Heat-bath dynamics of sequences of 5 letters with forbidden neighbours

Each site of an infinite chain holds one of a, b, c, d, e. There may be no string ad, ae, bd, be, cc, ce, da, db, dd, ea, eb, ec or ee. All allowed configurations have equal weight. At rate 1 each site is redrawn given all the others. Bound the generator's gap Δ in equilibrium.

All bounds are rounded outwards (lower ones down, upper ones up). The percentage width comes from the printed bounds, as does the percentage after “at least”, which is rounded down.

Minus the generator is H = Σhᵢ, with projectors hᵢ = 1 − (conditional average over site i). In each context, with a dot for that site, the odds of a:b:c:d:e are
1:1:1:0:0 in a·a a·b b·a b·b
1:1:0:0:0 in a·c b·c c·a c·b
1:1:0:1:0 in c·c
0:0:1:0:1 in d·d
Elsewhere its value is forced.
The moves connect all fillings of 6 or more sites, so only constants are invariant.

H² is H plus anticommutators, and only nearby ones can be negative. They obey {hᵢ,hⱼ} ≥ −c(hᵢ + hⱼ), with c the largest canonical correlation below 1 between the two sites, given the rest. The leading cases, one for each nonzero value:
context | joint weights | c²
a··a | [[1,1,1,0,0], [1,1,1,0,0], [1,1,0,0,0], [0,0,0,0,0], [0,0,0,0,0]] | 1/9
a··c | [[1,1,0,0,0], [1,1,0,0,0], [1,1,0,1,0], [0,0,0,0,0], [0,0,0,0,0]] | 2/9
c··d | [[0,0,1,0,0], [0,0,1,0,0], [0,0,0,0,0], [0,0,1,0,1], [0,0,0,0,0]] | 1/3
So c ≤ 0.578: H² ≥ (1 − 2c)H has coefficient −0.156 and fails.

The transfer matrix on a, b, c, d, e is [[1,1,1,0,0], [1,1,1,0,0], [1,1,0,1,0], [0,0,1,0,1], [0,0,0,1,0]]. From x(x⁴ − 2x³ − 4x² + 4x + 2) = 0 its top eigenvalue is 2.826, with eigenvector (1, 1, 0.8260, 0.3341, 0.1182). Unrounded, these give P(aa) = 0.1260, P(ab) = 0.1260, P(ac) = 0.1041, P(ba) = 0.1260, P(bb) = 0.1260, P(bc) = 0.1041, P(ca) = 0.1041, P(cb) = 0.1041, P(cd) = 0.0348, P(dc) = 0.0348, P(de) = 0.0050, P(ed) = 0.0050.

Upper bounds. A test function Σₓe^(ikx)uₓ gives Δ ≤ f/S, its Dirichlet form over its variance, per site. Below, [w] is 1 where the string w occurs and 0 elsewhere. For u = [c] − [d] at k = π, f sums probability × rate × |change|² over one direction of each move that contributes: (e→c) 0.00498 × 1/2 × 1; a(c→a)a 0.0446 × 1/3 × 1; a(c→a)b 0.0446 × 1/3 × 1; a(c→b)a 0.0446 × 1/3 × 1; a(c→b)b 0.0446 × 1/3 × 1; b(c→a)a 0.0446 × 1/3 × 1; b(c→a)b 0.0446 × 1/3 × 1; b(c→b)a 0.0446 × 1/3 × 1; b(c→b)b 0.0446 × 1/3 × 1; c(d→a)c 0.0304 × 1/3 × 1; c(d→b)c 0.0304 × 1/3 × 1. S is the Fourier sum of the covariances at all distances, and both come from unrounded values. The best few distinct bounds from each length of string, with k the best multiple of π/2 or π/3 for each u:
u | mean | covariance at distance 0, 1, … | k | S | f | Δ ≤
[c] | 0.243 | 0.184, −0.0590, 0.0322 | π | 0.4412 | 0.1214 | 0.276
[d] | 0.0398 | 0.0382, −0.00158, 0.00838 | π | 0.0695 | 0.0203 | 0.293
[c] − [d] | 0.203 | 0.241, −0.111, 0.0599 | π | 0.7346 | 0.1417 | 0.193
[d] − [e] | 0.0348 | 0.0435, −0.0112, 0.00937 | π | 0.10350 | 0.022772 | 0.221
[cd] | 0.0348 | 0.0336, −0.00121, 0.00315 | π | 0.04880 | 0.02277 | 0.467
[de] | 0.00498 | 0.00495, −0.0000248, 0.000599 | π | 0.00669 | 0.00249 | 0.373
Optimizing u on 2, 3, 4 sites (7, 20, 56 parameters, 0.05 s) gives Δ ≤ 0.137, 0.130, 0.129 at k = π.

Lower bounds. Let εₘ be the least nonzero level of m consecutive terms with the worst fixed boundary. Terms more than 1 apart commute, so their products are ≥ 0, and ‖h‖ ≤ 1. Squaring the block and adding its translates, as Knabe did, then gives Δ ≥ (mεₘ − 1)/(m − 1), which no length below makes positive. Gosset and Mozgunov's weights j(m + 1 − j) on the terms give (35/32)(ε₅ − 1/7) at m = 5. A semidefinite program also finds a γ for which H² − γH splits into positive m-term pieces and positive distant products, so Δ ≥ γ.
m | largest matrix | εₘ ≥ | that boundary | Gosset–Mozgunov | unknowns in the program | γ | seconds
2 | 8 | 0.4226 | c…d | none | 20 | fails (≈ −0.15) | 0.04
3 | 23 | 0.2546 | a…d | none | 220 | fails (≈ −0.026) | 0.1
4 | 64 | 0.1864 | c…d | none | 1933 | 0.0741 | 4
5 | 182 | 0.1507 | d…d | 0.00857 | – | not run | 0.2

So 0.0741 ≤ Δ ≤ 0.129, a width of 43% of the upper bound. The level ε₅ exceeds Δ by at least 16%.